Anisotropic Rabi model with a Stark term: second level of a sector

A doublet (σz = ±1, σ₊ = σ₋† = |↑⟩⟨↓|) couples to an untruncated oscillator a. In units of a's quantum,
H = a†a + 0.1σz − 0.25σz a†a + 0.6(aσ₊ + a†σ₋) + 0.2(a†σ₊ + aσ₋).
Enclose the second-lowest eigenvalue E among the states that H connects to |0,↑⟩ (no quanta).

Bounds are rounded outwards (lower ones down, upper ones up). Gaps come from the printed numbers.

aσ₋ annihilates |0,↑⟩, and a†σ₋ and a†σ₊ alternately generate |0,↑⟩, |1,↓⟩, |2,↑⟩, |3,↓⟩, |4,↑⟩, …. In this chain d(n) = ⟨n|H|n⟩ and β(n) = ⟨n−1|H|n⟩², counting sites from 0.
|2j,↑⟩: d(2j) = 2j + 0.1 − 0.25(2j) = 1.5j + 0.1, β(2j) = 0.04(2j).
|2j+1,↓⟩: d(2j+1) = (2j+1) − 0.1 + 0.25(2j+1) = 2.5j + 1.15, β(2j+1) = 0.36(2j+1).
Thus d = 0.1, 1.15, 1.6, 3.65, 3.1, 6.15, 4.6, 8.65, … and β = 0, 0.36, 0.08, 1.08, 0.16, 1.8, 0.24, 2.52, ….

For any weight q > 0, a link can lower the energy by at most qψ(n)² + (β/q)ψ(n−1)², by a completed square. So H ≥ diag R, with R(n) = d(n) − q(n) − β(n+1)/q(n+1) and q(0) = 0. For the tail, q(2j) = 0.4(2j) and q(2j+1) = 0.8(2j+1) give
R(2j) = 1.5j + 0.1 − 0.4(2j) − 0.45 = 0.7j − 0.35,
R(2j+1) = 2.5j + 1.15 − 0.8(2j+1) − 0.1 = 0.9j + 0.25.
Beyond site 5, R(n) ≥ R(6) = 1.75 ≥ x = 1.02, so there the pivots of H − x, eliminated inwards by p(n) = d(n) − x − β(n+1)/p(n+1), are at least q(n). From q(6) = 2.4, rounding down:
p(5): 5.13 − 0.24/2.4 → 5.03
p(4): 2.08 − 1.8/5.03 → 1.722
p(3): 2.63 − 0.16/1.722 → 2.537
p(2): 0.58 − 1.08/2.537 → 0.154
p(1): 0.13 − 0.08/0.154 → −0.39
p(0): −0.92 + 0.36/0.39 → 0.003
With one negative pivot, Sylvester's law of inertia allows at most one level below x, so E ≥ 1.02.

Cutting the chain after site 5 can only raise each level (Ritz). At x = 1.022, rounding up:
p(5): 5.128 → 5.128
p(4): 2.078 − 1.8/5.128 → 1.727
p(3): 2.628 − 0.16/1.727 → 2.536
p(2): 0.578 − 1.08/2.536 → 0.153
p(1): 0.128 − 0.08/0.153 → −0.394
p(0): −0.922 + 0.36/0.394 → −0.008
Two are negative, so E < 1.022.

Likewise, with more digits and enough sites to converge, for levels 1 to 3:
level | uncoupled | lower | upper
1 | 0.1 | −0.1817 | −0.1816
2 | 1.15 | 1.0205 | 1.0206
3 | 1.6 | 1.5550 | 1.5551
Levels 2 and 3 stay at least 0.534 apart.

Levels 1 to 3 have the mean spacing D ≈ 0.868. Each row is a separate certificate, whose pivots keep more digits than the worked ones.
last site kept | lower (pivots) | upper (chain cut there) | gap/D | time
1 | 0.35 (tail) | 1.43 | 1.2 | 3 ms
2 | 1.00 | 1.25 | 0.29 | 4 ms
3 | 1.019 | 1.031 | 0.014 | 3 ms
4 | 1.0199 | 1.0223 | 0.0028 | 4 ms
6 | 1.0205443 | 1.0205482 | 4.5e-6 | 4 ms
7 | 1.020545407 | 1.020545448 | 4.7e-8 | 4 ms
(tail): set by the least R further out.

The uncertified eigenvector's largest weights are 63% on |2,↑⟩, 18% on |1,↓⟩ and 11% on |3,↓⟩, with ⟨a†a⟩ ≈ 1.78 and ⟨σz⟩ ≈ 0.420.